A stack of three layers of electrons and holes

Fermions with the Coulomb interaction fill parallel planes, each with density 1/(πr_s²) and a neutralizing background in that plane, with no tunnelling. In Hartree units, we bound the ground-state energy per particle, ε, for d = 20, 30 and 100.

Layer | Height z | Charge | r_s | Flavours | Principal masses
1 | 0 | −1 | 60 | 1 | 0.5, 2.5
2 | d | 1 | 40 | 6 | 0.5, 2
3 | 2d | −1 | 60 | 2 | 5

Bounds on ε are rounded outwards (lower ones down, upper ones up). Gaps and the trial's gain come from the printed numbers.

A layer with ν flavours has kinetic energy at least t = 1/(ν m r_s²), and its Fermi sea has the exchange energy −8/(3π√ν r_s), with m the masses' geometric mean and exchange reduced by the ellipse. From above, each layer is independently a sea, a polarized sea or a crystal (a polarized determinant of Gaussians on a triangular lattice). Let x be its share of the particles.

Layer | Share x | t | Exchange | Best state | Kinetic | Potential
1 | 4/17 | 0.000248 | −0.0136 | crystal | 0.00109 | −0.01735
2 | 9/17 | 0.000104 | −0.00841 | crystal | 0.00216 | −0.02569
3 | 4/17 | 0.0000278 | −0.0100 | crystal | 0.000481 | −0.01804
So Σxt = 0.00012 and ε ≤ −0.0204.

From below (Onsager, Lieb–Narnhofer), smear each charge of layer i, and its background, over a ball of radius Rᵢ, and let zᵢⱼ be the layers' distances. By Newton's theorem that can only lower repulsion, and leaves attraction alone if Rᵢ + Rⱼ ≤ zᵢⱼ. The smeared energy is positive, once the self-energies 3x/(5R) are added. A sheet's potential is −2πn|z|, so unsmearing the backgrounds costs xᵢ⟨|zᵢⱼ + h − h′| − zᵢⱼ⟩/r_s,j² for each ordered pair of layers, h and h′ being heights in their balls. Within a layer that's 18xR/(35r_s²). For hollow shells 3/5 and 18/35 become 1/2 and 2/3.

d = 20 | 1 | 2 | 3
R | 9.8 | 10.2 | 9.8
R/r_s | 0.16 | 0.26 | 0.16
self-energy | 0.01441 | 0.03114 | 0.01441
own background | 0.00033 | 0.00174 | 0.00033
Opposite charges about touch for 1–2 (9.8 + 10.2 ≤ 20) and 2–3 (10.2 + 9.8 ≤ 20). No two layers' balls overlap. So ε ≥ 0.00012 − 0.05996 − 0.00240, which certifies −0.0623.

d = 30 | 1 | 2 | 3
R | 14.8 | 15.2 | 14.8
R/r_s | 0.25 | 0.38 | 0.25
self-energy | 0.00954 | 0.02090 | 0.00954
own background | 0.00050 | 0.00259 | 0.00050
Opposite charges about touch for 1–2 (14.8 + 15.2 ≤ 30) and 2–3 (15.2 + 14.8 ≤ 30). No two layers' balls overlap. So ε ≥ 0.00012 − 0.03998 − 0.00359, which certifies −0.0435.

d = 100 | 1 | 2 | 3
R | 59 | 41 | 59
R/r_s | 0.98 | 1.0 | 0.98
self-energy | 0.00239 | 0.00775 | 0.00239
own background | 0.00198 | 0.00698 | 0.00198
Opposite charges about touch for 1–2 (59 + 41 ≤ 100) and 2–3 (41 + 59 ≤ 100). No two layers' balls overlap. So ε ≥ 0.00012 − 0.01253 − 0.01094, which certifies −0.0234.

ε ≥ | d = 20 | d = 30 | d = 100
equal shells | −0.0530 (R = 10) | −0.0379 (R = 15) | −0.0247 (R = 40)
unequal shells | −0.0530 | −0.0379 | −0.0243
unequal balls | −0.0623 | −0.0435 | −0.0234
best gap/0.0205, the trial's gain over Σxt | 159% | 85% | 15%